Quantum Max Cut on a tree with 11 vertices

On 11 qubits, hᵢⱼ = (1 − SWAPᵢⱼ)/2 projects on a singlet. Bound the top eigenvalue λ of Σ hᵢⱼ over the 10 edges 1–2, 2–3, 3–4, 3–5, 3–7, 3–11, 5–6, 7–8, 9–10, 10–11.

Bounds are rounded outwards (lower ones down, upper ones up). Percentages come from the printed bounds, and the share of λ that the matching achieves is rounded down.

Any state's score bounds λ from below. A maximum cut, {1,3,6,8,10} | {2,4,5,7,9,11}, takes every edge, and scores 10/2 as a product state. Singlets on the matching 1–2, 3–11, 5–6, 7–8, 9–10 leave 1/4 on the other edges, and score 5 + 5/4 = 6.25.

From above, a star of d edges has Σh ≤ (d+1)/2, so the positive parts of 2⟨h⟩ − 1 form a fractional matching. Its dual, yᵢ + yⱼ ≥ 1 with y = 1 on {1,3,5,7,10} (0 elsewhere), gives λ ≤ (10 + 5)/2 = 7.5.

Squares of Hermitian operators are nonnegative, and expand by h² = h and {hᵢⱼ, hᵢₖ} = (hᵢⱼ + hᵢₖ − hⱼₖ)/2. Images are under the 6 symmetries generated by (5 7)(6 8) and (1 6)(2 5).
  (8 − 7h₁,₂ − 3h₂,₃)² = 64 − 52.5h₁,₂ − 28.5h₂,₃ − 10.5h₁,₃, weight 18, 3 images
  (10 − 2(h₂,₃ + h₃,₅ + h₃,₇) − 5(h₃,₄ + h₃,₁₁))² = 100 − 22(h₂,₃ + h₃,₅ + h₃,₇) − 47.5(h₃,₄ + h₃,₁₁) − 5(h₂,₄ + h₂,₁₁ + h₄,₅ + h₄,₇ + h₅,₁₁ + h₇,₁₁) − 2(h₂,₅ + h₂,₇ + h₅,₇) − 12.5h₄,₁₁, weight 20
  (3 − 2(h₉,₁₀ + h₁₀,₁₁))² = 9 − 6(h₉,₁₀ + h₁₀,₁₁) − 2h₉,₁₁, weight 159
The weighted sum is ≥ 0, with constant 3×18×64 + 20×100 + 159×9 = 6887. Dropping non-edges, each coefficient of −h should reach 953:
  1–2, 5–6, 7–8: 18×52.5 = 945, short by 8 each
  2–3, 3–5, 3–7: 18×28.5 + 20×22 = 953
  3–4: 20×47.5 = 950, short by 3
  3–11: 20×47.5 = 950, short by 3
  9–10: 159×6 = 954
  10–11: 159×6 = 954
Since h ≤ 1, λ ≤ (6887 + 30)/953 < 7.2582.

Diagonalization certifies 6.98528 ≤ λ ≤ 6.98529. Measured from the lower end, the stars are 7.4% off and these squares 3.9%. At level k of a hierarchy, a semidefinite program finds the best sum of squares of degree-k polynomials in Paulis or swaps:
  Pauli level 1 (24 moments): λ ≤ 10.0001, 43% off
  swap level 1 (269 moments): λ ≤ 7.0117, 0.38% off
  Pauli level 2 (269 moments, 0.1 s): λ ≤ 6.9952, 0.14% off
  swap level 1 plus products of two edges (424 moments, 0.1 s): λ ≤ 6.98582, 0.0077% off

Uncertified ⟨h⟩ at swap level 1 (in brackets, the top eigenstate), for one edge of each symmetry class: 0.94 (0.94) on 1–2, 0.47 (0.46) on 2–3, 0.72 (0.73) on 3–4, 0.59 (0.58) on 3–11, 0.81 (0.83) on 9–10, 0.66 (0.65) on 10–11.

Total spin 11/2 scores 0. For each lower total spin S, the top eigenvalue, and its bound from swap level 1 with ⟨hS²⟩ = S(S+1)⟨h⟩ imposed:
  S = 9/2, irrep [10,1], dimension 11 − 1 = 10: 3.098; bound 3.098
  S = 7/2, irrep [9,2], dimension 55 − 11 = 44: 4.532; bound 4.567
  S = 5/2, irrep [8,3], dimension 165 − 55 = 110: 5.515; bound 5.694
  S = 3/2, irrep [7,4], dimension 330 − 165 = 165: 6.403; bound 6.611
  S = 1/2, irrep [6,5], dimension 462 − 330 = 132: 6.985; bound 7.011
Only S = 1/2 has a bound reaching λ.

By the printed squares alone, the matching achieves 6.25/7.2582 ≥ 86.1% of λ.